Certifying the spin gap of a ring of 11 sites in the Hubbard model

The 11 sites have one orbital each, and the 11 bonds are 1–2–…–11 and 1–11. The Hamiltonian is H = −t Σ hᵢⱼ + U Σ nᵢ↑nᵢ↓, where hᵢⱼ = Σσ (c†ᵢσ cⱼσ + h.c.) hops along a bond. Here t = −1 and U = 4, so energies are in units of |t|.

For 11 electrons in this finite lattice model, E(S) is the lowest energy with total spin S. Which spin lies lowest, and by how much?

Bounds are rounded outwards (lower ones down, upper ones up). Gaps and percentages come from the rounded numbers.

The one-electron levels are −1.9190 (twice), −1.3097 (twice), −0.2846 (twice), 0.8308 (twice), 1.6825 (twice) and 2, so 11 free electrons leave an open shell, with three in the two orbitals at −0.2846. The odd ring on sites 1, 2, 3, 4, 5, 6, 7, 8, 9, 10 and 11 puts the graph outside Lieb's theorem. The table has the first four of the six possible spins.

S | multiplets | free electrons | E(S) ≤ (Lanczos vector)
1/2 | 104,544 | −13.77 | −6.190
3/2 | 81,675 | −12.65 | −5.604
5/2 | 24,200 | −10.51 | −4.554
7/2 | 2,904 | −7.52 | −3.182

The trial states suggest Δ = E(3/2) − E(1/2) ≈ 0.586, but a positive lower bound on Δ needs a lower bound on E(3/2) above −6.190. We minimize ⟨H⟩ over moments for which ⟨A†B⟩ is a positive semidefinite matrix, and verify the dual solution in interval arithmetic. The sector enters as ⟨A†Z⟩ = 0 for Z = Σnᵢ − 11 and the total Sᶻ − S and S⁺, which annihilate a multiplet's top state. Moments are averaged over the 22 permutations of the sites that preserve H. Rung 0 draws A and B from 1, cᵢσ, nᵢ, nᵢ↑nᵢ↓, cᵢ↑cᵢ↓ and the spins Sᵢ, and each later rung adds a family, all together with adjoints, spin-rotated images and i ↔ j.

rung | added | moments | seconds | E(1/2) ≥ | E(3/2) ≥ | Δ ≥ | Δ ≤
0 | – | 53 and 53 | 0.08 | −13.769 | −12.654 | −6.464 | 8.165
1 | nᵢ↓cᵢ↑ on the 11 sites | 73 and 73 | 0.1 | −7.302 | −6.616 | −0.426 | 1.698
2 | Sᶻᵢcⱼ↑ + S⁻ᵢcⱼ↓ on the 11 bonds | 140 and 140 | 0.3 | −6.795 | −6.153 | 0.037 | 1.191
3 | Sᶻᵢcₖ↑ + S⁻ᵢcₖ↓ on the 11 pairs i, k two bonds apart | 247 and 247 | 0.6 | −6.660 | −6.079 | 0.111 | 1.056
4 | c†ⱼ↓cᵢ↑cᵢ↓ on the 11 bonds | 377 and 377 | 1.6 | −6.653 | −6.062 | 0.128 | 1.049
5 | nᵢcⱼ↑ on the 11 bonds | 537 and 537 | 3.7 | −6.570 | −5.959 | 0.231 | 0.966
6 | c†ᵢσ cⱼσ′ and cᵢσ cⱼσ′ on the 11 bonds | 630 and 630 | 5.0 | −6.549 | −5.949 | 0.241 | 0.945

Rung 2 is the first to prove Δ > 0, and the last bracket is 120% as wide as the expected gap. For the other spins, rung 1 without the condition on S⁺ gives E(S) ≥ −5.459 for all S ≥ 5/2. So the ground state is a doublet, and these bounds put every other spin at least 0.241 higher. The differences of each rung's two lower bounds, 0.686, 0.642, 0.581, 0.591, 0.611 and 0.600 from rung 1 on, are only estimates. At rung 6, a rotation-invariant mixture with only ⟨S²⟩ ≥ 15/4 has 308 moments and gives E(3/2) ≥ −6.514, a loss of 0.565. Keeping Sᶻ = 3/2 but dropping the condition on S⁺ gives −5.949, with no loss at these digits.

Some uncertified moments at rung 6, beside the symmetry-averaged trial states', are:

moment | S = 1/2, optimum | S = 1/2, trial | S = 3/2, optimum | S = 3/2, trial
⟨Sᶻ₁⟩ | 0.045 | 0.045 | 0.136 | 0.136
⟨h₁₂⟩ | −0.988 | −0.957 | −0.900 | −0.869
electrons per orbital at −1.9190 | 1.825 | 1.818 | 1.807 | 1.790
electrons per orbital at −1.3097 | 1.786 | 1.738 | 1.678 | 1.645
electrons per orbital at −0.2846 | 1.278 | 1.250 | 1.114 | 1.109
electrons per orbital at 0.8308 | 0.334 | 0.400 | 0.601 | 0.608
electrons per orbital at 1.6825 | 0.192 | 0.207 | 0.208 | 0.248

For other values of U the first rungs give these lower bounds on Δ.

U | E(1/2) ≤ | E(3/2) ≤ | difference | rung 1 | rung 2 | rung 3 | rung 4 | rung 5 | rung 6
−8 | −45.193 | −39.474 | 5.719 | 3.612 | 4.218 | 4.369 | 4.520 | 5.064 | 5.064
−2 | −19.965 | −18.326 | 1.639 | 0.967 | 1.077 | 1.127 | 1.225 | 1.430 | 1.436
1 | −11.236 | −10.281 | 0.955 | 0.662 | 0.766 | 0.803 | 0.823 | 0.861 | 0.865
2 | −9.119 | −8.301 | 0.818 | 0.167 | 0.431 | 0.476 | 0.499 | 0.570 | 0.577
8 | −3.530 | −3.189 | 0.341 | −0.516 | −0.109 | −0.003 | 0.004 | 0.057 | 0.066
16 | −1.839 | −1.660 | 0.179 | −0.273 | −0.097 | 0.000 | 0.001 | 0.011 | 0.018